The transverse-field Ising model on a polyhedron of 16 triangles and 1 quadrilateral, at Γ = 3

With Pauli matrices on 11 sites, H = C − Γ Σ Xᵢ and C = Σ J ZᵢZⱼ over 26 bonds:
J = −1 on the path 1–2–…–11, 1–3, 1–4, 2–4, 2–6, 2–7, 3–5, 3–7, 4–6, 5–8, 5–11, 6–9, 6–11, 7–9, 8–10, 8–11, 9–11
Bound the lowest energy E₀.

Bounds are rounded outwards (lower ones down, upper ones up), and the values g(b) are rounded down before they are summed. Errors come from the printed bounds.

C is least, −26, in 2 configurations, such as all up. So −26 − 11×3 = −59 ≤ E₀ ≤ −33, the energy with every X = 1. Give each site half of its bonds' energy, of size at most ½Σ|J|. Xᵢ anticommutes with that, so E₀ ≥ −2×√(3² + 1.5²) − 8×√(3² + 2.5²) − √(3² + 3²) ≥ −42.192.

No off-diagonal element is positive, so E₀ ≥ min Hψ/ψ over configurations, for any ψ > 0 (Barta). Take ψ = r^(C/2) with r = 0.833. If flipping site i raises C by 2bᵢ, then Hψ/ψ = Σ g(bᵢ) with g(b) = −b/2 − 3×0.833ᵇ, which is at least −4.003 at b = 6, −3.704 at 5, −3.445 at 4, −3.235 at 3, −3.082 at 2, −2.999 at 1, −3 at 0, −3.102 at −1, −3.324 at −2, −3.691 at −3, −4.231 at −4, −4.98 at −5, −5.98 at −6. The worst configuration at each value of C:
C | configurations | down spins of the worst | Hψ/ψ
−26 | 2 | {} | g(6) + 8g(5) + 2g(3) ≥ −40.105
−20 | 4 | {1} | g(6) + 5g(5) + 4g(3) + g(−3) ≥ −39.154
−16 | 16 | {3} | g(6) + 3g(5) + 5g(3) + g(1) + g(−5) ≥ −39.269
−14 | 20 | {6} | 2g(5) + 8g(3) + g(−6) ≥ −39.268
−12 | 20 | {1,2,3} | 3g(5) + g(4) + 2g(3) + 2g(1) + 3g(−1) ≥ −36.331
−10 | 60 | {1,5} | 2g(5) + g(4) + 4g(3) + 2g(1) + g(−3) + g(−5) ≥ −38.462
−8 | 64 | {1,6} | g(5) + 6g(3) + 2g(1) + g(−3) + g(−6) ≥ −38.783
−6 | 108 | {3,8} | g(6) + 4g(3) + 4g(1) + 2g(−5) ≥ −38.899
−4 | 204 | {3,6} | g(5) + 3g(3) + 5g(1) + g(−5) + g(−6) ≥ −39.364
−2 | 256 | {1,3,6} | g(5) + 3g(3) + 2g(1) + 3g(−1) + g(−3) + g(−6) ≥ −38.384
0 | 336 | {1,5,7} | 3g(3) + g(2) + 3g(1) + g(−1) + g(−3) + 2g(−5) ≥ −38.537
2 | 364 | {1,6,8} | g(3) + 7g(1) + g(−3) + g(−5) + g(−6) ≥ −38.879
4 | 284 | {2,5,9} | 7g(1) + g(0) + 3g(−5) ≥ −38.933
6 | 194 | {3,6,8} | 6g(1) + 2g(−1) + 2g(−5) + g(−6) ≥ −40.138
8 | 96 | {1,3,6,8} | 3g(1) + 5g(−1) + g(−3) + g(−5) + g(−6) ≥ −39.158
10 | 20 | {1,3,6,8,10} | 8g(−1) + 2g(−3) + g(−6) ≥ −38.178
So Barta's bound is E₀ ≥ −40.138.

The eigenvector certifies −37.34129 ≤ E₀ ≤ −37.34128. It has mean X ≈ 0.73, and weight ≈ 0.20 on the 2 minima of C. Optimized Barta and Rayleigh bounds, with sizes counted after symmetry, and errors from that upper end relative to the 4.34128 that it gains below −33:
  log ψ ∝ C (1 parameter): −40.111 (64%) and −36.974 (8.5%)
  a weight per bond (8 parameters): −39.448 (49%) and −36.992 (8.0%)
  + ZᵢZⱼ at distance 2 (17 parameters): −38.590 (29%) and −37.262 (1.8%)
  + all ZᵢZⱼ (20 parameters, 0.1 s): −38.282 (22%) and −37.274 (1.5%)
  + any function of each bᵢ (34 parameters, 0.2 s): −37.636 (6.8%) and −37.3323 (0.21%)
Minimizing ⟨H⟩ subject only to ⟨O†O⟩ ≥ 0 needs no enumeration. It gives −38.011 (15%; 65 moments) with O spanned by 1 and single Paulis, −38.011 (15%; 184 moments) with bond ZZ too and −37.416 (1.7%; 1438 moments, 2 s) with all bond strings.

The two simple lower bounds at other fields, each retuned:
Γ | anticommutation ≥ | r | Barta ≥ | E₀ ≤
0.25 | −26.16 | 0.53 | −26.17 | −26.07
1 | −28.31 | 0.67 | −27.78 | −27.21
10 | −113.13 | 0.9485 | −111.79 | −110.73